The ground-state spin of Fe₆Ni₂ as a singly bridged double cubane

Sites 1, 2, 3, 6, 7, 8 are Fe³⁺ (s = 5/2); sites 4, 5 are Ni²⁺ (s = 1). H = Σ J Sᵢ·Sⱼ over 13 bonds (model values, cm⁻¹):
J = 30 on 1–4, 2–4, 3–4, 5–6, 5–7, 5–8
J = 20 on 1–2, 1–3, 2–3, 6–7, 6–8, 7–8
J = 4 on 4–5
Without diagonalizing, which total spin from 0 to 17 has the least energy E(S)? M is the total Sᶻ.

Bounds are rounded outwards (lower ones down, upper ones up) unless marked “about”. Differences and the percentage come from the printed bounds.

Lieb–Mattis fails on the loop 1–2–3–1, with its 3 antiferromagnetic bonds. A best collinear state turns 2, 3, 5, 6 down and frustrates 1–4, 2–3, 5–6, 7–8, for an energy −1204 + 2×400 = −404 and |M| = 0.

S(A) sums the spins on the sites A, and a ⊗ b → c gives the sizes of two spins and of their sum. In a coupled state Sᵢ acts as gᵢS(A) (projection theorem), with g = 1 at first. Joining A to B adds the energy K times the product S(A)·S(B), where K = Σ J gᵢgⱼ over the bonds between them:
  Align S(2,4) to 7/2: g = 2/7 for s = 1 and 5/7 for s = 5/2, inner bonds 30×2.5 = 75.
  Align S(5,6) to 7/2: g = 2/7 for s = 1 and 5/7 for s = 5/2, inner bonds 30×2.5 = 75.
  S₇ with S₈, 5/2 ⊗ 5/2 → 4: product (20 − 8.75 − 8.75)/2 = 1.25, K = 20, energy 25; g scales by 1/2 and 1/2.
  S(5,6) with S(7,8), 7/2 ⊗ 4 → 1/2: product (0.75 − 15.75 − 20)/2 = −17.5, K = 2×30×(2/7)×(1/2) + 2×20×(1/2)×(5/7) = 160/7, energy −400; g scales by (15.75 − 17.5)/0.75 = −7/3 and 10/3.
  S(2,4) with S(5,6,7,8), 7/2 ⊗ 1/2 → 4: product (20 − 15.75 − 0.75)/2 = 1.75, K = 4×(−2/3)×(2/7) = −16/21, energy −4/3; g scales by (15.75 + 1.75)/20 = 7/8 and 1/8.
  S(2,4…8) with S₃, 4 ⊗ 5/2 → 5/2: product (8.75 − 20 − 8.75)/2 = −10, K = 20×(5/8) + 30×(1/4) = 20, energy −200; g scales by (20 − 10)/8.75 = 8/7 and −1/7.
  S₁ with S(2…8), 5/2 ⊗ 5/2 → 0: product (0 − 8.75 − 8.75)/2 = −8.75, K = 20×(5/7) + 20×(−1/7) + 30×(2/7) = 20, energy −175.
So min E ≤ 2×75 + 25 − 400 − 4/3 − 200 − 175 = −1804/3, with S = 0. A matrix-product state certifies E(0) ≤ −601.57. Any sector with a lower bound above that is out.

Split H − 50M into solvable pieces, whose minima add up to a lower bound. M′ is a piece's own M:
  8 S₄·S(1,2,3) is least at 1 ⊗ 15/2 → 13/2: 8×(−8.5) = −68; likewise S₅·S(6,7,8)
  2 S₄·S(1,2,3,5) is least at 1 ⊗ 17/2 → 15/2: 2×(−9.5) = −19; likewise S₅·S(4,6,7,8)
  10 S(1,2,3,4)² − 50M′ is least at spin 3/2: 10×3.75 − 50×(3/2) = −37.5; likewise S(5,6,7,8)²
Bonds in several pieces get their full J: 20 + 8 + 2 = 30 on 1–4; 2×2 = 4 on 4–5 (and bonds equivalent by symmetry). The pieces' fields total 50 on every site. Subtract the squares' s(s+1) terms, 565. The sum is −2×68 − 2×19 − 2×37.5 − 565 = −814, so at M = S, E(S) ≥ −814 + 50S. That reaches −601.57 at S ≈ 4.25, and excludes S ≥ 5.

A moment bound minimizes ⟨H⟩ requiring only ⟨O†O⟩ ≥ 0 for spin polynomials O of a given degree (at degree 3, scalars and vectors on connected sites), and that S² acts as S(S+1) in the moments used. Optimality adds two facts about a sector's lowest state: ⟨[H, Sᵢ·Sⱼ×Sₖ]⟩ = 0, and ⟨[O, [H, O]]⟩ ≥ 0 for O = Σ c Sᵢ·Sⱼ. Certified bounds on E(S) (costs are for S = 0), with a dash where one wasn't run:
S | multiplets | degree 1 (5 moments, <0.1 s) ≥ | degree 2 (37, <0.1 s) ≥ | + optimality (37, <0.1 s) ≥ | + degree 3 (102, 0.3 s) ≥ | trial ≤
0 | 901 | −623.01 | −605.55 | −605.55 | −605.51 | −601.57
1 | 2581 | −616.85 | −599.98 | −599.97 | −599.89 | −599.88
2 | 3925 | −604.54 | −584.35 | – | – | –
3 | 4789 | −586.08 | – | – | – | –
4 | 5119 | −560.25 | – | – | – | –
The spins not listed are already excluded.

Degree 1 removes S = 3 and 4; degree 2 removes S = 1 and 2. E(0) is enclosed to 3.94 cm⁻¹ (0.65% of 601.57). So the ground state has S = 0, as the collinear state suggests. The lowest level of another spin lies between −599.89 + 601.57 = 1.68 and −599.88 + 605.51 = 5.63 cm⁻¹ higher. In H − hM, no higher spin crosses before h = 1.68 cm⁻¹, about 1.8 T at g = 2 (0.9337 cm⁻¹ per tesla).

Uncertified, symmetrized ⟨Sᵢ·Sⱼ⟩ at S = 0 in the last relaxation (trial state in brackets), for one bond of each symmetry class: −4.00 (−3.75) on 1–2, −0.69 (−0.83) on 1–4, −0.24 (−0.46) on 4–5.